Closing an energy window from both sides: 8 electrons in 6 orbitals of hydroxyacetone with its C4–O5 bond stretched to 1.65 Å

Hydroxyacetone (C₃H₆O₂, SMILES CC(=O)CO, with its heavy atoms numbered from the left), with its C4–O5 bond stretched from 1.40 to 1.65 Å. Bond lengths in Å: C4–H10 1.10. We keep 8 electrons in 6 localized RHF/6-31G orbitals, and freeze the other 32. Filled in the mean field: 1 = sp(O5), 2 = σ(C4–H10), 3 = p(O5), 4 = σ(C4–O5). Empty: 5 = σ*(C4–O5), 6 = σ*(C4–H10).

H = Σ h_pq E_pq + ½ Σ (pq|rs)(E_pq E_rs − δ_qr E_ps), where E_pq = a_p†a_q + b_p†b_q, and a and b annihilate up and down electrons. Our bounds are for this finite model, defined by these rounded integrals, with h_pq = h_qp, (pq|rs) = (qp|rs) = (rs|pq) and all others zero. Repulsion integrals under 10 were replaced by their mean field. All energies are in millihartree.
h11 = −4582, h22 = −3117, h33 = −4215, h44 = −4265, h55 = −3495, h66 = −2241, h12 = −15, h14 = −303, h15 = 98, h23 = −36, h24 = −94, h25 = −158, h26 = −270, h34 = −22, h36 = 97, h45 = 582, h46 = −35, h56 = −115
(11|11) = 891, (11|22) = 246, (11|33) = 719, (11|44) = 560, (11|55) = 506, (11|66) = 244, (22|22) = 683, (22|33) = 257, (22|44) = 361, (22|55) = 423, (22|66) = 632, (33|33) = 765, (33|44) = 580, (33|55) = 514, (33|66) = 256, (44|44) = 668, (44|55) = 609, (44|66) = 360, (55|55) = 620, (55|66) = 423, (66|66) = 634
(13|13) = 105, (14|14) = 46, (15|15) = 43, (24|24) = 13, (25|25) = 26, (26|26) = 158, (34|34) = 38, (35|35) = 21, (45|45) = 184, (46|46) = 12, (56|56) = 23
(11|14) = 10, (11|15) = 16, (11|25) = 24, (11|26) = 30, (11|36) = −34, (11|45) = −193, (11|56) = 14, (22|14) = 11, (22|15) = −27, (22|34) = 11, (22|36) = 16, (22|45) = 101, (22|46) = 23, (22|56) = 11, (33|14) = 25, (33|25) = 24, (33|26) = 34, (33|36) = −34, (33|45) = −184, (33|56) = 13, (44|14) = 48, (44|15) = −46, (44|24) = 19, (44|25) = 31, (44|26) = 76, (44|36) = −13, (44|45) = −79, (44|56) = 14, (55|14) = 29, (55|15) = −40, (55|24) = 16, (55|25) = 23, (55|26) = 103, (55|45) = −11, (66|15) = −27, (66|26) = −15, (66|36) = 16, (66|45) = 101, (66|46) = 18
(13|34) = 29, (13|35) = −15, (14|15) = −41, (14|45) = −17, (15|26) = −10, (24|25) = 17, (24|26) = 11, (24|46) = 10, (24|56) = 14, (25|46) = 13, (25|56) = 21, (26|45) = 40, (34|35) = −25, (36|45) = 18, (46|56) = 15

We want a narrow window on the energy E of the lowest singlet. Is the lower bound or the trial state more at fault? The variational 2-RDM (two-electron reduced density matrix) lower bound, or bootstrap, is a semidefinite program. Its unknowns are the one- and two-body moments (expectation values), and it minimizes ⟨H⟩ under conditions that the true state meets. The moments that it finds, the minimizer, need not be those of any state. They can be taken real, and averaged over spin rotations. We start with the sum rules ⟨N⟩ = 8, ⟨E_pq N⟩ = 8⟨E_pq⟩ and ⟨S²⟩ = 0, and with ⟨O†O⟩ ≥ 0 for every O that removes two electrons (the P condition), adds two (Q) or moves one (G). At each step we try further conditions, going on to larger ones, up to a limit, if none gains much. We shortlist them by their results, and from that list keep the cheapest that gains at least nine tenths as much as the best. We then try some larger trial states, and take the smallest that would gain more than that condition did. As if full CI were out of reach, we allow at most 89 coefficients.

For orbital 1, say, α1 = a1†a1, β1 = b1†b1, α1′ = 1 − α1, n1 = E11, m1 = 2 − n1, S1 is its spin, and z1, s1 and d1 project on zero, single and double occupation. A configuration lists the number of electrons in each orbital. The upper bound comes from a cheap configuration-interaction (CI) trial state, here CI in the configurations 222200, 222020, 202202, 212111 and 022220, at −18905.986. Its main configurations, with their weights rounded down, are 222200 97.1%, 222020 1.8%, 202202 0.79%, 212111 0.13%, 022220 0.03%. We start from the minimizer's likeliest configuration, and add others, now and later, in order of their gains in perturbation theory. Numbers are computed in floating point unless they are called proved. Proved bounds are rounded outwards. Unproved energies and gains can be off by 1 in their last digit, as we round them so that they add up. Working uses the printed numbers, an expectation value given without working uses the unrounded moments, and a 0 may be a small number rounded.

Step 1. P, Q and G give −18911.657, which leaves a gap of 5.671. We show a few of the moments, rounded, in units of 10⁻⁴. We mostly pick ones that differ a lot from the trial state's, or that a test below depends on.
moment | meaning | trial state | minimizer
m4 | holes in σ(C4–O5) | 384 | 474
n5 | electrons in σ*(C4–O5) | 391 | 512
z2 | σ(C4–H10) empty | 80 | 96
S2·S5 | spin correlation of σ(C4–H10) and σ*(C4–O5) | 3 | 6
S2·S6 | spin correlation of σ(C4–H10) and σ*(C4–H10) | −5 | −6
E41 | an electron from sp(O5) to σ(C4–O5) | 0 | 94
E54² | a pair from σ(C4–O5) to σ*(C4–O5) | −2683 | −2916
Against the trial state, the minimizer changes the terms of H that move no electrons by +10.95. Among the others, it saves most on moving a pair from σ(C4–O5) to σ*(C4–O5) (−4.30), then an electron from sp(O5) to σ(C4–O5) (−3.54), then a pair from σ(C4–H10) to σ*(C4–H10) (−2.13).
With K = n5 + n6 electrons excited, ⟨K(K − 1)⟩/⟨K⟩ would be 1 for double excitations alone. It is 1.00 in the trial state and 1.22 in the minimizer, whose excitations come in larger bunches.

Erdahl's T1 condition is ⟨O†O + OO†⟩ ≥ 0 for any sum O of products of three annihilators. The three-body terms cancel. T2 is like T1, but for products of a creator followed by two annihilators. The negative eigenvalues of the whole T1 matrix, over spin orbitals, add up to −208 in those units, with most weight on products of the orbitals 256 (19%), 246 (15%), 245 (13%) and 456 (12%). Those of T2 add up to −1427, led by 4†26 (6%), 5†26 (6%), 5†45 (5%) and 2†26 (5%).

To find the numbered tests, we scan thousands of simple inequalities at the minimizer, and pick a few that it breaks, favouring short ones with a large estimated gain.

(1) The spin of σ*(C4–O5) can couple to σ(C4–H10) only while that holds one electron, and S2·S5 is −¾ in a singlet and ¼ in a triplet. So S2·S5 ≤ ¼ s2.
⟨¼ s2 − S2·S5⟩ = ¼(8) − 6 = −4, which is impossible. The trial state gives 0.3.

(2) The spin of σ(C4–H10) can't pair fully with σ(C4–O5) and σ*(C4–H10) at once. They have spin j ≤ 1, and its product with a spin ½ is at least −(j + 1)/2. So S2·(S4 + S6) ≥ −s2.
⟨s2 + S2·S4 + S2·S6⟩ = 8 + (−6) + (−6) = −4, which is impossible. The trial state gives 0.3.

T2′ extends T2 by letting each of its two squares add its own single annihilators, on any of the same orbitals, to O. Braces limit O to some orbitals. Three sets in braces give the orbitals for each of O's three factors. Doublet or quartet limits O to that spin. We can ask that a few orbitals have a positive reduced density matrix, with only the electron numbers and spins that the other orbitals can complete. Its higher moments are new unknowns, shared with any other condition on those orbitals.
A condition's cost is its number of Lagrange multipliers: one for an equation or inequality, and r(r + 1)/2 for each spin block with r rows, which makes 2034 for P, Q and G. Its least eigenvalue is that of its matrix at the current minimizer, in the moments' units, with a row for each distinct product of operators. Its gain is the rise in the bound when we add it and solve again. A density matrix has a row for each allowed state. Higher moments are chosen to make the least eigenvalue as large as possible, even where kept conditions share them.
To search for good orbitals for a type of condition, we estimate the gains of many choices, solve with up to three of the most promising, and list the best. Other candidates may just take the orbitals of a numbered test. In all we solve with 14 conditions, and list 7.
condition | cost | least eigenvalue | gain
(2) alone | 1 | – | 0.076
density matrix of {2,5} | 15 | −2.2 | 0.068
(1) for every choice of orbitals | 30 | – | 0.065
T2′ on {2,5} | 81 | −7.6 | 0.057
T2 on {2,4,5}†{2}{2,5,6} | 141 | −14 | 0.603
doublet T2 on {1,2,4,5,6}†{2}{2,5,6} | 325 | −15 | 0.680
T2′ on {2,4}†{2,4}{5,6} | 336 | −19 | 0.895
We keep T2′ on {2,4}†{2,4}{5,6}, and the gap falls to 4.776.

We can also lower the upper bound. The trial state has 6 coefficients, one for each spin-adapted configuration, and we try some with more.
trial state | coefficients | fall in energy
the same CI with 122120, 202022, 221111, 112211, 222110, 202220, 220220 and 212120 added | 16 | 3.460
multireference CISD (up to two electrons moved from 222200 or 222020) | 66 | 3.893
CI with at most two singly occupied orbitals | 75 | 0.942
multireference CISD (up to two electrons moved from 222200, 222020 or 202202) | 84 | 3.967
We move to the same CI with 122120, 202022, 221111, 112211, 222110, 202220, 220220 and 212120 added, at −18909.446, and the gap falls to 1.316.

Step 2.
moment | meaning | trial state | minimizer
d6 | σ*(C4–H10) doubly occupied | 83 | 89
m2n5 | holes in σ(C4–H10) times electrons in σ*(C4–O5) | 32 | 89
m2n6 | holes in σ(C4–H10) times electrons in σ*(C4–H10) | 347 | 368
n5n6 | electrons in σ*(C4–O5) times electrons in σ*(C4–H10) | 27 | 87
E41 | an electron from sp(O5) to σ(C4–O5) | 76 | 96

The negative eigenvalues of T1 add up to −113, led by 256 (17%), 246 (13%), 245 (11%) and 456 (10%). Those of T2 add up to −764, led by 5†26 (5%), 6†45 (5%), 6†56 (5%) and 6†26 (5%).

(3) This tests the amplitude for moving an electron from σ(C4–H10) to p(O5) with the T1 operators u = a2b2a6, v = b2a3a6 and w = a4b4a6, writing (u,v) for ⟨u†v + vu†⟩.
(u,u) = ⟨α2β2α6 + α2′β2′α6′⟩ = ⟨½ n6 + z2 − ½ m2n6⟩ = ½(198) + 87 − ½(368) = 2
(v,v) = ⟨β2α3α6 + β2′α3′α6′⟩ = ⟨½ n6 + ¼ m2m3 − ¼ m2n6 − ¼ m3n6 − ⅓ S2·S3 − ⅓ S2·S6 + ⅓ S3·S6⟩ = ½(198) + ¼(11) − ¼(368) − ¼(17) − ⅓(−1) − ⅓(−6) + ⅓(−5) ≈ 6.2
(w,w) = ⟨α4β4α6 + α4′β4′α6′⟩ = ⟨½ n6 + z4 − ½ m4n6⟩ = ½(198) + 216 − ½(56) = 287
(u,v) = ⟨a3†a2β2′ − a3†a2α6⟩ = ⟨½ E32m2 − ⅙ E32n6 + ⅙ E62E36⟩ = ½(8) − ⅙(6) + ⅙(9) = 4.5
(u,w) = ⟨a4†b4†b2a2⟩ = ⟨½ E42²⟩ = ½(43) = 21.5
(v,w) = ⟨−a4†b4†b2a3⟩ = ⟨−½ E42E43⟩ = −½(0) = 0
For O = 13u − 7v − w, (O,O) = 169(2) + 49(6.2) + 287 − 182(4.5) − 26(21.5) + 14(0) ≈ −449, which is impossible. The trial state gives 178.

(4) This tests the amplitude for moving two electrons from σ(C4–H10) and σ*(C4–O5) to σ(C4–O5) and σ*(C4–H10) with the T2 operators u = b6†a2a6, v = b3†a2a3 and w = b5†a4a6.
(u,u) = ⟨α2α6β6′ + α2′α6′β6⟩ = ⟨½ n6 − d6 + ⅔ S2·S6⟩ = ½(198) − 89 + ⅔(−6) = 6
(v,v) = ⟨α2α3β3′ + α2′α3′β3⟩ = ⟨½ m3 − z3 + ⅔ S2·S3⟩ = ½(14) − 3 + ⅔(−1) ≈ 3.3
(w,w) = ⟨α4β5′α6 + α4′β5α6′⟩ = ⟨½ n6 + ¼ m4n5 − ¼ m4n6 − ¼ n5n6 + ⅓ S4·S5 + ⅓ S4·S6 + ⅓ S5·S6⟩ = ½(198) + ¼(924) − ¼(56) − ¼(87) + ⅓(−13) + ⅓(3) + ⅓(−8) ≈ 288
(u,v) = ⟨−a3†b6†b3a6⟩ = ⟨⅔ S3·S6⟩ = ⅔(−5) ≈ −3.3
(u,w) = ⟨−a4†b6†b5a2⟩ = ⟨−⅓ E42E65 − ⅙ E62E45⟩ = −⅓(−208) − ⅙(151) ≈ 44
(v,w) = 0
For O = 6u + 4v − w, (O,O) = 36(6) + 16(3.3) + 288 + 48(−3.3) − 12(44) − 8(0) ≈ −130, which is impossible. The trial state gives 47.

We solve with 15 conditions, and list 9.
condition | cost | least eigenvalue | gain
(4) with any coefficients | 6 | −2.3 | 0.024
T1 on {6}{2,4}{2,3,4} | 42 | −2.7 | 0.068
T1 on {2,3,4,6} | 220 | −3.3 | 0.132
doublet T2 on {1,2,4,5,6}†{2}{2,5,6} | 325 | −5.8 | 0.042
T2 on {3,5,6}†{2,4}{3,6} | 378 | −2.4 | 0.030
doublet T2 on {4,5,6}†{2,6}{2,3,5,6} | 666 | −12 | 0.175
T1 on {2,3,4,5,6} | 875 | −10 | 0.386
T2′ on {2,4,5,6}†{2,6}{2,5,6} | 898 | −15 | 0.267
T2 on {1,2,4,5,6}†{2,6}{2,5,6} | 940 | −14 | 0.271
We keep T1 on {2,3,4,5,6}, and the gap falls to 0.930.

trial state | coefficients | fall in energy
the same CI with 122210, 221021, 212021 and 222002 added | 20 | 0.272
CISD (up to two electrons moved from 222200) | 45 | −0.295
multireference CISD (up to two electrons moved from 222200, 222020 or 202202) | 84 | 0.507
CISDT (up to three electrons moved from 222200) | 85 | −0.111
We move to multireference CISD (up to two electrons moved from 222200, 222020 or 202202), at −18909.953, and the gap falls to 0.423.

Step 3.
moment | meaning | trial state | minimizer
m2m4 | holes in σ(C4–H10) times holes in σ(C4–O5) | 25 | 46
m2n5 | holes in σ(C4–H10) times electrons in σ*(C4–O5) | 34 | 70
n5n6 | electrons in σ*(C4–O5) times electrons in σ*(C4–H10) | 31 | 72
E54² | a pair from σ(C4–O5) to σ*(C4–O5) | −2875 | −2886
E52E64 | electrons from σ(C4–H10) to σ*(C4–O5) and from σ(C4–O5) to σ*(C4–H10) | −114 | −145
Against the trial state, the minimizer changes the terms of H that move no electrons by +1.10. Among the others, it saves most on moving two electrons from σ(C4–H10) and σ(C4–O5) to σ*(C4–O5) and σ*(C4–H10) (−0.28), then a pair from σ(C4–O5) to σ*(C4–O5) (−0.19), then an electron from sp(O5) to σ(C4–O5) (−0.19).

The negative eigenvalues of T1 add up to −28, led by 256 (16%), 455 (15%), 266 (11%) and 166 (11%). Those of T2 add up to −327, led by 2†16 (6%), 5†26 (5%), 4†26 (4%) and 2†26 (4%).

We solve with 17 conditions, and list 8.
condition | cost | least eigenvalue | gain
T2′ on {1,2,4} | 606 | −1.2 | 0.004
T1 on {1,2,3,4,5} | 875 | −1.8 | 0.056
T2 on {1,2,4,5,6}†{2,6}{2,5,6} | 940 | −2.4 | 0.052
density matrices of {2,3,4,6} and {2,4,5,6} | 1014 | −0.49 | 0.279
T2 on {1,2,4,5}†{2,6}{2,3,5} | 1200 | −1.9 | 0.050
T2′ on {1,2,4}†{5,6}{2,4,5,6} | 1201 | −3.5 | 0.049
all of T1 | 2695 | −3.3 | 0.195
T2′ on {2,4,5}†{2,5,6}{1,2,4,5,6} | 3079 | −3.7 | 0.101
We keep the density matrices of {2,3,4,6} and {2,4,5,6}, and the gap falls to 0.144.

trial state | coefficients | fall in energy
the same CI with 012221, 210221 and 021221 added | 87 | 0.024
the same CI with 012221, 210221, 021221, 220112 and 022112 added | 89 | 0.025
The condition gained more, so the trial state stays.

We stop here, as the gap is under 0.3.

These three additions cost 2225. Leaving out each addition in turn would lose 0.000, 0.003 and 0.279. So T2′ on {2,4}†{2,4}{5,6} could now be dropped. For comparison, with the last trial state, P, Q and G would leave 0.228 with all of T1 at a cost of 2695, or 0.031 with all of T2′ at a cost of 30201.

For the conditions that we kept, the Lagrange multipliers write H as a constant plus terms with nonnegative expectation values (a sum-of-squares certificate, too long to print). Rounding them and the trial state, checking in exact arithmetic and rounding the result outwards proves −18910.097 ≤ E ≤ −18909.952.
Evaluating the certificate in the trial state shows where the remaining gap is, rounded so as to add up: 0.001 in P, 0.013 in Q, 0.109 in G, 0.004 in T1 on {2,3,4,5,6} and 0.017 in the density matrices of {2,3,4,6} and {2,4,5,6}. The other condition has under 0.001. Full CI, which is affordable here, gives −18909.978, so 0.025 of the gap is the trial state's own error.